Mean-field theory and entanglement in a compass model in a field on an open chain of five sites

Each site has a spin ½ with Pauli matrices X, Y, Z, and a string is a product of these. Is the lowest energy of a product of single-site states also a lower bound on the lowest eigenvalue E₀?
  (a) H = −X₁X₂ − Y₂Y₃ − Z₃Z₄ − X₄X₅ − 2X₁ − 2X₂ − 2X₃ − 2X₄ − 2X₅
  (b) H = −3X₁X₂ − 2Z₂Z₃ − 2Y₃Y₄ − 3X₄X₅ − Y₁ − 2Y₂ − Y₃ − 2Y₄ − Y₅

Bounds are rounded outwards (lower ones down, upper ones up). Percentages come from the rounded numbers as printed.

(a) Such a product, with Bloch vectors (xᵢ, yᵢ, zᵢ), has the energy E = −x₁x₂ − y₂y₃ − z₃z₄ − x₄x₅ − 2x₁ − 2x₂ − 2x₃ − 2x₄ − 2x₅. Each vector has length at most 1, so with one Lagrange multiplier for each site,
  L = 3x₁² + 3(x₂² + y₂²) + 2(x₃² + y₃² + z₃²) + 3(x₄² + z₄²) + 3x₅² ≤ 14,
and completing the squares gives
  2E + L + 10 = 2(x₃ − 1)² + (1/2)(−y₂ + 2y₃)² + (5/2)y₂² + (1/2)(2z₃ − z₄)² + (5/2)z₄² + (1/3)(3x₁ − x₂ − 2)² + (8/3)(x₂ − 1)² + (1/3)(3x₄ − x₅ − 2)² + (8/3)(x₅ − 1)².
So every product of single-site states, and every mixture of them, has E ≥ −(14 + 10)/2 = −12.

Now allow entanglement, and take these blocks side by side (unnormalized, with Z = 1 on ↑):
  |↑⟩ + |↓⟩ on site 1, with ⟨X₁⟩ = 1
  5|↑↑↑⟩ + 4|↑↑↓⟩ + 5|↑↓↑⟩ + 6|↑↓↓⟩ + 6|↓↑↑⟩ + 5|↓↑↓⟩ + 4|↓↓↑⟩ + 5|↓↓↓⟩ on sites 2, 3 and 4, with ⟨X₂⟩ = ⟨X₄⟩ = 50/51, ⟨X₃⟩ = 49/51, ⟨Y₂Y₃⟩ = ⟨Z₃Z₄⟩ = 10/51
  |↑⟩ + |↓⟩ on site 5, with ⟨X₅⟩ = 1
A term's mean is the product of its parts' means in the blocks. This gives ⟨H⟩ = −50/51 − 10/51 − 10/51 − 50/51 − 2 − 2·(50/51) − 2·(49/51) − 2·(50/51) − 2 = −622/51 ≤ −12.1960. That is 1.6% deeper than the bound on products. So mean-field theory gives no lower bound, and every ground state is entangled.

On any set of mutually anticommuting strings P, Σ⟨P⟩² ≤ 1, because the operator Σ⟨P⟩P has the mean Σ⟨P⟩² and squares to that same number. These inequalities can be added with weights. The weighted sets
  2 × {X₁}
  1 × {X₁X₂, Y₂Y₃}
  2 × {Y₂Y₃, X₂}
  2 × {Y₂Y₃, Z₃Z₄, X₃}
  2 × {Z₃Z₄, X₄}
  2 × {X₅}
  1 × {Z₃Z₄, X₄X₅}
add up to ⟨X₁X₂⟩² + 5⟨Y₂Y₃⟩² + 5⟨Z₃Z₄⟩² + ⟨X₄X₅⟩² + 2⟨X₁⟩² + 2⟨X₂⟩² + 2⟨X₃⟩² + 2⟨X₄⟩² + 2⟨X₅⟩² ≤ 12. By Cauchy–Schwarz, with each squared coupling divided by its coefficient in that sum,
  ⟨H⟩² ≤ 12·(1 + 1/5 + 1/5 + 1 + 4/2 + 4/2 + 4/2 + 4/2 + 4/2) = 744/5,
so all states have ⟨H⟩ ≥ −12.1984.

Hence −12.1984 ≤ E₀ ≤ −12.1960, a gap of 0.020% of the trial energy's depth below the spectrum's mean (at 0). Numerically (uncertified) E₀ ≈ −12.19615, so the lower bound has 94% of the slack.

(b) Here E = −3x₁x₂ − 2z₂z₃ − 2y₃y₄ − 3x₄x₅ − y₁ − 2y₂ − y₃ − 2y₄ − y₅. With
  L = 3(x₁² + y₁²) + 4(x₂² + y₂² + z₂²) + 3(y₃² + z₃²) + 5(x₄² + y₄²) + 2(x₅² + y₅²) ≤ 17,
we have
  2E + L + 271/66 = 3(x₁ − x₂)² + x₂² + (1/2)(−3x₄ + 2x₅)² + (1/2)x₄² + (2y₂ − 1)² + (1/2)(2y₅ − 1)² + (2z₂ − z₃)² + 2z₃² + (1/3)(3y₁ − 1)² + (1/3)(3y₃ − 2y₄ − 1)² + (1/33)(11y₄ − 8)².
So every product of single-site states has E ≥ −(17 + 271/66)/2 = −1393/132 ≥ −10.5531.

Now allow entanglement, and take these blocks side by side:
  2|↑↑↑⟩ + i|↑↑↓⟩ + 3i|↑↓↑⟩ − 4|↑↓↓⟩ + 4i|↓↑↑⟩ − 3|↓↑↓⟩ − |↓↓↑⟩ − 2i|↓↓↓⟩ on sites 1, 2 and 3, with ⟨Y₁⟩ = 11/15, ⟨Y₂⟩ = ⟨X₁X₂⟩ = 2/3, ⟨Y₃⟩ = 14/15, ⟨Z₂Z₃⟩ = 1/3
  −i|↑↑⟩ + 2|↑↓⟩ + 2|↓↑⟩ + i|↓↓⟩ on sites 4 and 5, with ⟨Y₄⟩ = ⟨Y₅⟩ = 4/5, ⟨X₄X₅⟩ = 3/5
This gives ⟨H⟩ = −3·(2/3) − 2·(1/3) − 2·(14/15)·(4/5) − 3·(3/5) − 11/15 − 2·(2/3) − 14/15 − 2·(4/5) − 4/5 = −11.36. That is 7.6% deeper than the bound on products, so the ground state is entangled.

The weighted sets
  1 × {X₁X₂, Y₁}
  3 × {X₁X₂, Z₂Z₃, Y₂}
  1 × {Z₂Z₃, Y₃}
  2 × {Y₃Y₄, X₄X₅}
  2 × {X₄X₅, Y₄}
  1 × {X₄X₅, Y₅}
add up to 4⟨X₁X₂⟩² + 4⟨Z₂Z₃⟩² + 2⟨Y₃Y₄⟩² + 5⟨X₄X₅⟩² + ⟨Y₁⟩² + 3⟨Y₂⟩² + ⟨Y₃⟩² + 2⟨Y₄⟩² + ⟨Y₅⟩² ≤ 10. By Cauchy–Schwarz,
  ⟨H⟩² ≤ 10·(9/4 + 4/4 + 4/2 + 9/5 + 1 + 4/3 + 1 + 4/2 + 1) = 803/6,
so all states have ⟨H⟩ ≥ −11.5687.

Hence −11.5687 ≤ E₀ ≤ −11.36, a gap of 1.8% of the trial energy's depth below the spectrum's mean (at 0). Numerically E₀ ≈ −11.4001, so the lower bound has 81% of the slack.